An electron in an island with two mirror planes and 10 facets

In nm, the crystal is cut out by z ≥ 0, x ≤ 2, z ≤ 3, x + y ≤ 4 and y + z ≤ 4, with their images under sign changes of x and y. Bound the lowest eigenvalue λ of the continuum −∇² with hard walls, and the confinement energy 38.1λ/m meV for an effective mass of m = 0.2 electron masses.

Bounds are rounded outwards (lower ones down, upper ones up). Gaps, percentages and energies in meV come from the printed bounds.

facet | copies | corners | area | distance from (0, 0, 3/2) | copies×area/distance
z = 0 | 1 | (−2, −2, 0), (0, −4, 0), (2, −2, 0), (2, 2, 0), (0, 4, 0), (−2, 2, 0) | 24 | 3/2 | 16
x = 2 | 2 | (2, −2, 0), (2, 2, 0), (2, 2, 2), (2, 1, 3), (2, −1, 3), (2, −2, 2) | 11 | 2 | 11
z = 3 | 1 | (−2, −1, 3), (2, −1, 3), (2, 1, 3), (−2, 1, 3) | 8 | 3/2 | 16/3
x + y = 4 | 4 | (2, 2, 0), (0, 4, 0), (2, 2, 2) | 2√2 | 2√2 | 4
y + z = 4 | 2 | (−2, 2, 2), (−2, 1, 3), (2, 1, 3), (2, 2, 2), (0, 4, 0) | 8√2 | 5√2/4 | 64/5

The volume is 12 + 44/3 + 4 + 32/3 + 40/3 = 164/3, and a ball of that volume has a lower level (Faber–Krahn), so λ ≥ 1.780. A trial state that is constant on scaled copies of the surface gives λ ≤ π²Σ(area/distance)/(3×volume) ≈ π²×49.133/(3×54.667), at most 2.957.

The section at height z has the area S = 24 − 2z² for 0 ≤ z ≤ 2 and 32 − 8z for 2 ≤ z ≤ 3. By Faber–Krahn in the plane it costs at least V = (2.4048255…)²π/S, so the lowest level of −f″ + Vf is a lower bound. With each slab's least V, integrate −f″ + Vf = 2.04f downwards from f(3) = 0:

down to z | largest S | V ≥ | −f′/f
2.8 | 9.600 | 1.89 | 4.99
2.6 | 11.20 | 1.62 | 2.45
2.4 | 12.80 | 1.41 | 1.55
2.2 | 14.40 | 1.26 | 1.06
2 | 16.00 | 1.13 | 0.723
1.8 | 17.52 | 1.03 | 0.452
1.6 | 18.88 | 0.962 | 0.214
1.4 | 20.08 | 0.904 | −0.016
1.2 | 21.12 | 0.860 | −0.257
1 | 22.00 | 0.825 | −0.532
0.8 | 22.72 | 0.799 | −0.879
0.6 | 23.28 | 0.780 | −1.38
0.4 | 23.68 | 0.767 | −2.29
0.2 | 23.92 | 0.759 | −4.76
0 | 24.00 | 0.757 | −160

With no node, λ ≥ 2.04. Among states even under x → −x and y → −y, Liu's Crouzeix–Raviart bound (10257 faces) puts the first two levels above 2.08 and 4.27. Given the second, Lehmann–Goerisch turns each Ritz upper bound into a lower one, here with polynomials on 54 tetrahedra:

degree | functions | lower | upper | gap/upper | time
2 | 58 | 2.20 | 2.36 | 6.8% | 20 ms
3 | 210 | 2.2843 | 2.2885 | 0.18% | 40 ms
4 | 516 | 2.28627 | 2.28682 | 0.024% | 70 ms
6 | 1806 | 2.286561 | 2.286612 | 0.0022% | 0.3 s

With 2.286561 ≤ λ ≤ 2.286612, the energy is 435.589 to 435.600 meV, of which Faber–Krahn proves 78% and the slices 89%. The lowest level that is odd under x → −x lies in [4.1421, 4.1469], by the same method, so it is 353.47 to 354.40 meV higher. The lowest level that is odd under y → −y lies in [3.7400, 3.7428], by the same method, so it is 276.87 to 277.42 meV higher.